Three-index conditions on a few orbitals: H₂BO with B–O at 1.5 Å, (9e, 9o)

The model geometry is planar C2v, with these bond lengths in Å: B–O 1.28; each B–H 1.22. Angle: H1–B–H2 120°. From there B–O is set to 1.5 Å, the pieces moving rigidly. H is the Coulomb Hamiltonian of 9 electrons in the 9 natural orbitals of a ²B₂ CASSCF/cc-pVDZ solution, with 3 inner orbitals (3 a₁) kept full. This finite model is defined by its integrals in double precision, and its lower bounds say nothing about the continuum.

Orbitals (C2v labels; main atomic weights):
1 (a₁): σ(B–H); H 1s 47%, B 2s 42%
2 (b₂): σ(B–H); B 2p 50%, H 1s 45%
3 (a₁): σ(B–O); O 2p 67%, B 2p 23%
4 (b₁): O 2pπ
5 (b₂): O 2p
6 (b₁): π*(B–O); B 2p 61%, O 2p 9%, non-valence 30%
7 (a₁): σ*(B–O); B 2s 35%, B 2p 25%, O 2p 16%, non-valence 11%
8 (b₂): σ*(B–H); B 2p 48%, H 1s 46%
9 (a₁): σ*(B–H); H 1s 43%, B 2p 29%

The determinant Φ with occupations |222210000⟩ and unpaired spins up lies at −100.6776 hartree. E is H's lowest doublet eigenvalue, in millihartree (mEh) from there, and −E will be called the correlation energy. On which orbitals must T1 and T2′ be imposed to mend the DQG lower bound?

Energy bounds are rounded outwards (lower ones down, upper ones up). The gaps and percentages that follow come from the printed numbers.

⟨H⟩ is linear in the one- and two-electron density matrices (the moments), so its minimum under conditions that every state obeys is a lower bound, here certified in interval arithmetic. The minimizing moments are called the optimum. With annihilators a, occupations n = a†a and their total N, ⟨B†B⟩ ≥ 0 for any linear combination B of monomials aa (D), a†a† (Q) or a†a (G). For aaa (T1) or a†aa (T2), the three-electron terms cancel in ⟨B†B + BB†⟩ ≥ 0. T2′ is ⟨B†B + CC†⟩ ≥ 0, where C is of type a†aa and B adds single annihilators to it. With S_z = S = 1/2, the sum rules are ⟨X(N↑ − 5)⟩ = ⟨X(N↓ − 4)⟩ = ⟨XS₊⟩ = 0 for X = 1 or a†a.

Full CI (2,252 ²B₂ functions) gives a state Ψ with the leading weights |222210000⟩ 0.944, |221111100⟩ 0.010, |222012000⟩ 0.0080, |220210200⟩ 0.0055, |112210011⟩ 0.0036, |202210020⟩ 0.0026 and occupations 1.984, 1.975, 1.968, 1.966, 1.002, 0.034, 0.033, 0.019, 0.018. Ψ proves E ≤ −101.958 and is numerically exact, so a lower bound's gap to that is its own slack. DQG gives E ≥ −118.96 in 1.2 s, a gap of 17.002 mEh, or 17% of the correlation energy.

Restricted to k orbitals, T1 and T2′ are matrices with one row for each operator, or C(2k,3) + 2k C(2k,2) + 2k rows. The DQG optimum, with (uncertified) occupations 1.977, 1.968, 1.963, 1.947, 1.016, 0.044, 0.038, 0.024, 0.023, violates them by over 10⁻⁵ on 6 of the 36 pairs, 54 of the 84 triples and 118 of the 126 quadruples of orbitals. An eigenvalue is the least value of a condition's mean square over B with coefficients of norm 1. Each line below adds the conditions on one of the most violated sets to DQG, or on all sets of a size at once, as separate matrices.
orbitals | rows | lowest eigenvalue | E ≥ | DQG gap closed
{1,8} | 32 | −0.0018 | −118.93 | 0.2%
{5,8} | 32 | −0.0013 | −118.96 | 0%
{4,5,6} | 116 | −0.0035 | −118.81 | 0.9%
{1,3,6} | 116 | −0.0033 | −118.92 | 0.2%
{1,6,9} | 116 | −0.0030 | −118.91 | 0.3%
{1,3,7,9} | 288 | −0.0064 | −118.02 | 5.5%
{2,4,5,6} | 288 | −0.0055 | −118.67 | 1.7%
{1,4,6,9} | 288 | −0.0047 | −118.63 | 1.9%
{2,4,6,8} | 288 | −0.0044 | −118.71 | 1.5%
all pairs | 1152 | – | −118.88 | 0.5%

Now grow the best of those quadruples, 1 [σ(B–H)], 3 [σ(B–O)], 7 [σ*(B–O)] and 9 [σ*(B–H)], by adding each time the orbital that exposes the lowest eigenvalue. The DQG optimum violates T1 on the set. Take B₁ = a₉↓a₉↑a₃↑ and B₂ = a₉↓a₇↑a₃↑ (braces are anticommutators).
rounded mean of | Ψ | DQG
{B₁†, B₁} = n₃↑n₉↑n₉↓ + (1−n₃↑)(1−n₉↑)(1−n₉↓) = 1 − n₃↑ − n₉↑ − n₉↓ + n₃↑n₉↑ + n₃↑n₉↓ + n₉↑n₉↓ | 0.0165 | 0.0156
{B₂†, B₂} = n₃↑n₇↑n₉↓ + (1−n₃↑)(1−n₇↑)(1−n₉↓) | 0.0022 | 0.0001
{B₁†, B₂} = [n₃↑n₉↓ − (1−n₃↑)(1−n₉↓)]a†₉↑a₇↑ = −(1 − n₃↑ − n₉↓)a†₉↑a₇↑ | 0.0046 | 0.0042
In the last column the cross term's size exceeds the Cauchy–Schwarz limit √(0.0156×0.0001) = 0.0012. For B = B₁ − 3B₂, ⟨B†B + BB†⟩ = 0.0156 + 9×0.0001 − 6×0.0042 = −0.0087, against 0.0087 in Ψ.
The DQG optimum violates T2′ on the set. Take B₁ = a†₉↑a₉↓a₇↑ and B₂ = a†₃↑a₉↓a₁↑.
rounded mean of | Ψ | DQG
{B₁†, B₁} = n₇↑(1−n₉↑)n₉↓ + (1−n₇↑)n₉↑(1−n₉↓) = n₉↑ − n₇↑n₉↑ + n₇↑n₉↓ − n₉↑n₉↓ | 0.0059 | 0.0007
{B₂†, B₂} = n₁↑(1−n₃↑)n₉↓ + (1−n₁↑)n₃↑(1−n₉↓) | 0.0051 | 0.0003
{B₁†, B₂} = [n₉↓ + (1−n₉↓)]a†₃↑a†₇↑a₉↑a₁↑ = a†₃↑a†₇↑a₉↑a₁↑ | −0.0013 | −0.0013
In the last column the cross term's size exceeds the Cauchy–Schwarz limit √(0.0007×0.0003) = 0.0005. For B = B₁ + B₂, ⟨B†B + BB†⟩ = 0.0007 + 0.0003 − 2×0.0013 = −0.0016, against 0.0084 in Ψ. With 288 rows on {1,3,7,9} (1.5 s), E ≥ −118.02: 5.5% of the DQG gap is closed.

Adding orbital 2, 4, 5, 6 or 8 would expose an eigenvalue of −0.0032, −0.0035, −0.0043, −0.0035 or −0.0031, so 5 [O 2p] is next. The previous optimum violates T1 on the enlarged set. Take B₁ = a₅↑a₃↓a₃↑ and B₂ = a₇↑a₅↓a₃↑.
rounded mean of | Ψ | optimum
{B₁†, B₁} = n₃↑n₃↓n₅↑ + (1−n₃↑)(1−n₃↓)(1−n₅↑) = 1 − n₃↑ − n₃↓ − n₅↑ + n₃↑n₃↓ + n₃↑n₅↑ + n₃↓n₅↑ | 0.9709 | 0.9672
{B₂†, B₂} = n₃↑n₅↓n₇↑ + (1−n₃↑)(1−n₅↓)(1−n₇↑) | 0.0033 | 0.0009
{B₁†, B₂} = [n₃↑ + (1−n₃↑)]a†₃↓a†₅↑a₇↑a₅↓ = a†₃↓a†₅↑a₇↑a₅↓ | −0.0286 | −0.0387
In the last column the cross term's size exceeds the Cauchy–Schwarz limit √(0.9672×0.0009) = 0.0295. For B = B₁ + 18B₂, ⟨B†B + BB†⟩ = 0.9672 + 324×0.0009 − 36×0.0387 = −0.1344, against 1.0105 in Ψ.
The previous optimum violates T2′ on the enlarged set. Take B₁ = a†₅↑a₇↓a₇↑ and B₂ = a†₅↓a₇↓a₃↓.
rounded mean of | Ψ | optimum
{B₁†, B₁} = (1−n₅↑)n₇↑n₇↓ + n₅↑(1−n₇↑)(1−n₇↓) = n₅↑ − n₅↑n₇↑ − n₅↑n₇↓ + n₇↑n₇↓ | 0.9694 | 0.9677
{B₂†, B₂} = n₃↓(1−n₅↓)n₇↓ + (1−n₃↓)n₅↓(1−n₇↓) | 0.0042 | 0.0000
{B₁†, B₂} = [n₇↓ + (1−n₇↓)]a†₅↓a†₇↑a₅↑a₃↓ = a†₅↓a†₇↑a₅↑a₃↓ | −0.0286 | −0.0387
In the last column B₂ has a mean square of about zero, which by Cauchy–Schwarz leaves no room for such a cross term. For B = B₁ + 16B₂, ⟨B†B + BB†⟩ = 0.9677 + 256×0.0000 − 32×0.0387 = −0.2707, against 1.1294 in Ψ. With 580 rows on {1,3,5,7,9} (1.6 s), E ≥ −117.72: 7.3% of the DQG gap is closed.

Adding orbital 2, 4, 6 or 8 would expose an eigenvalue of −0.0063, −0.0047, −0.0037 or −0.0052, so 2 [σ(B–H)] is next. The previous optimum violates T1 on the enlarged set. Take B₁ = a₇↑a₂↑a₁↑, B₂ = a₉↑a₃↑a₂↑ and B₃ = a₉↑a₂↑a₁↑.
rounded mean of | Ψ | optimum
{B₁†, B₁} = n₁↑n₂↑n₇↑ + (1−n₁↑)(1−n₂↑)(1−n₇↑) = 1 − n₁↑ − n₂↑ − n₇↑ + n₁↑n₂↑ + n₁↑n₇↑ + n₂↑n₇↑ | 0.0143 | 0.0139
{B₂†, B₂} = n₂↑n₃↑n₉↑ + (1−n₂↑)(1−n₃↑)(1−n₉↑) | 0.0043 | 0.0046
{B₃†, B₃} = n₁↑n₂↑n₉↑ + (1−n₁↑)(1−n₂↑)(1−n₉↑) | 0.0022 | 0.0016
{B₁†, B₂} = −[n₂↑ + (1−n₂↑)]a†₁↑a†₇↑a₉↑a₃↑ = −a†₁↑a†₇↑a₉↑a₃↑ | −0.0005 | −0.0008
{B₁†, B₃} = [n₁↑n₂↑ − (1−n₁↑)(1−n₂↑)]a†₇↑a₉↑ = −(1 − n₁↑ − n₂↑)a†₇↑a₉↑ | −0.0034 | −0.0041
{B₂†, B₃} = −[n₂↑n₉↑ − (1−n₂↑)(1−n₉↑)]a†₃↑a₁↑ = (1 − n₂↑ − n₉↑)a†₃↑a₁↑ | 0.0016 | 0.0025
For B = B₁ − B₂ + 3B₃, the last column gives ⟨B†B + BB†⟩ = 0.0139 + 0.0046 + 9×0.0016 + 2×0.0008 − 6×0.0041 − 6×0.0025 = −0.0051, against 0.0094 in Ψ.
The previous optimum violates T2′ on the enlarged set. Take B₁ = a†₂↑a₅↓a₁↓ and B₂ = a†₁↑a₅↓a₂↓.
rounded mean of | Ψ | optimum
{B₁†, B₁} = n₁↓(1−n₂↑)n₅↓ + (1−n₁↓)n₂↑(1−n₅↓) = n₂↑ − n₁↓n₂↑ + n₁↓n₅↓ − n₂↑n₅↓ | 0.0049 | 0.0050
{B₂†, B₂} = (1−n₁↑)n₂↓n₅↓ + n₁↑(1−n₂↓)(1−n₅↓) | 0.0064 | 0.0018
{B₁†, B₂} = −[n₅↓ + (1−n₅↓)]a†₁↑a†₁↓a₂↓a₂↑ = −a†₁↑a†₁↓a₂↓a₂↑ | −0.0037 | −0.0045
In the last column the cross term's size exceeds the Cauchy–Schwarz limit √(0.0050×0.0018) = 0.0030. For B = B₁ + B₂, ⟨B†B + BB†⟩ = 0.0050 + 0.0018 − 2×0.0045 = −0.0022, against 0.0039 in Ψ. With 1,024 rows on {1,2,3,5,7,9} (2.8 s), E ≥ −115.54: 20% of the DQG gap is closed.

Adding orbital 4, 6 or 8 would expose an eigenvalue of −0.0061, −0.0038 or −0.0096, so 8 [σ*(B–H)] is next. With 1,652 rows on {1,2,3,5,7,8,9} (7.6 s), E ≥ −109.07: 58% of the DQG gap is closed.

Adding orbital 4 or 6 would expose an eigenvalue of −0.0060 or −0.0050, so 4 [O 2pπ] is next. With 2,496 rows on {1,2,3,4,5,7,8,9} (9.6 s), E ≥ −107.43: 68% of the DQG gap is closed.

Orbital 6 [π*(B–O)] comes last. With 3,588 rows on {1,2,3,4,5,6,7,8,9} (20 s), E ≥ −102.474: 97% of the DQG gap is closed, and 0.516 mEh (0.51% of the correlation energy) is left.

So 7 of the 9 orbitals, with 46% of the rows, bring 60% of what all 9 gain.